Quantum bond vibrations in an acyclic C₁₃H₁₅⁻ skeleton

In a Su–Schrieffer–Heeger model without Coulomb terms, 14 π electrons in all, each of spin ½, move on 13 carbon atoms, bonded along 1–2–3–4–5–6–7–8–9, 3–13, 4–11–12, 6–10. The one-electron matrix h has −t on each of the 12 bonds, and each t is the coordinate of its own untruncated oscillator, with the potential (t − 1)²/κ and the quantum ω. In units of an unstrained bond's hopping, κ = 0.8 and ω = 0.1. Enclose the ground energy E, counted from the free oscillators' zero-point energy.

Bounds are rounded outwards (lower ones down, upper ones up), and both terms of a bond's energy are rounded so as to lower it. The tables' gaps come from the printed numbers.

At t = 1, det(x + h) = x(x¹² − 12x¹⁰ + 52x⁸ − 101x⁶ + 89x⁴ − 31x² + 3). The occupied Hückel levels are −2.196, −1.833, −1.366, −1.140, −0.705, −0.392, 0, which give −15.264. A Lewis structure that doubles 1–2, 3–13, 4–5, 6–10, 8–9, 11–12, at t = 1.8, gives E ≤ −6·2.8 = −16.8.

At any geometry the electrons' energy is at least −tr|X| + μ, with X = h − μ, and tr|X| ≤ tr(A + XA⁻¹X)/2 for every matrix A > 0. That is quadratic in the t's, so H lies above a set of softened harmonic oscillators. For μ = 0 and a diagonal A, each atom adds −A/2. A bond gains −ct², with c the mean of 1/A on its two atoms, and its ground energy is −c/(1 − κc) + (ω/2)(√(1 − κc) − 1).
A = 2.2, as in McClelland's bound, gives E ≥ −13·1.1 − 12(0.7143 + 0.0102) = −22.994. Better, take A = 1.7 on the five atoms with one bond, 2.2 on the five atoms with two bonds and 2.6 on the three atoms with three bonds:
three bonds of type 1–2: c = 195/374, 1 − κc = 109/187, energy −0.8945 − 0.0119
two bonds of type 1–3: c = 215/442, 1 − κc = 135/221, energy −0.7963 − 0.011
one bond of type 2–2: c = 5/11, 1 − κc = 7/11, energy −0.7143 − 0.0102
five bonds of type 2–3: c = 60/143, 1 − κc = 95/143, energy −0.6316 − 0.0093
one bond of type 3–3: c = 5/13, 1 − κc = 9/13, energy −0.5556 − 0.0084
So E ≥ −(5·1.7 + 5·2.2 + 3·2.6)/2 − 3·0.9064 − 2·0.8073 − 1·0.7245 − 5·0.6409 − 1·0.564 = −22.4768.

From above, relaxing the bonds to t = 1 + κp, with p the bond order, moves the levels to −3.16, −2.68, −2.17, −1.81, −1.33, −0.83, 0, at an elastic cost of 4.402. From the unrounded levels, that determinant gives E ≤ −19.577, and mixing in states with one phonon and one electron–hole pair gives E ≤ −19.616 (30 ms). The unrounded levels' HOMO–LUMO gap goes from 0.392 to 0.826. The tables give upper minus lower bound relative to the upper bound's gain over Hückel, here 4.352. The choice A = |X|, with μ at the Fermi level, makes the inequality exact at one geometry. At the relaxed one its diagonal is 1.66, 2.07, 2.33, 2.23, 1.84, 2.40, 1.70, 2.14, 1.46, 1.34, 2.08, 1.63, 1.51. The first two rows are worked above, and the last bound is a separate certificate with a full matrix A.
A | E ≥ | gap
a number | −22.994 | 78%
by number of bonds | −22.4768 | 66%
|X| with every t ≈ 1.51 | no bound: the oscillators are unstable | undefined
|X| at the relaxed geometry | no bound: the oscillators are unstable | undefined
optimized (40 ms) | −19.811 | 4.5%

The optimized A leaves frequencies of 0.33, 0.39, 0.49, 0.55, 0.59, 0.63, 0.66, 0.75, 0.78, 0.79, 0.81, 0.82 times ω. Against the determinant it loses 0.234, 5.2% of that in the potential's minimum and 94.8% in zero-point energy, while the phonon admixture gains 0.039. Uncertified:
bonds | Hückel p | relaxed t | mean t in the lower bound
1–2 | 0.91 | 1.76 | 1.75
2–3 | 0.41 | 1.26 | 1.26
3–4 | 0.39 | 1.26 | 1.27
3–13 | 0.82 | 1.71 | 1.69
4–5 | 0.74 | 1.66 | 1.63
4–11 | 0.43 | 1.28 | 1.29
5–6 | 0.44 | 1.29 | 1.30
6–7 | 0.52 | 1.41 | 1.40
6–10 | 0.70 | 1.61 | 1.59
7–8 | 0.59 | 1.45 | 1.45
8–9 | 0.78 | 1.65 | 1.64
11–12 | 0.89 | 1.75 | 1.73

one change | range of relaxed t | E ≥, relaxed A | E ≥, optimized A | E ≤ | gap
ω = 0.03 | as above | unstable | −19.651 | −19.589 | 1.4%
ω = 0.3 | as above | unstable | −20.225 | −19.683 | 12%
ω = 0.5 | as above | unstable | −20.605 | −19.741 | 19%
ω = 1 | as above | unstable | −21.470 | −19.857 | 35%
κ = 0.1 | 1.04 to 1.09 | −15.832 | −15.832 | −15.799 | 6.2%
κ = 0.2 | 1.08 to 1.18 | −16.400 | −16.398 | −16.337 | 5.7%
κ = 0.3 | 1.11 to 1.28 | −16.968 | −16.965 | −16.878 | 5.4%
κ = 1.2 | 1.35 to 2.15 | unstable | −22.115 | −21.845 | 4.1%
κ = 1.5 | 1.40 to 2.44 | unstable | −23.867 | −23.535 | 4.0%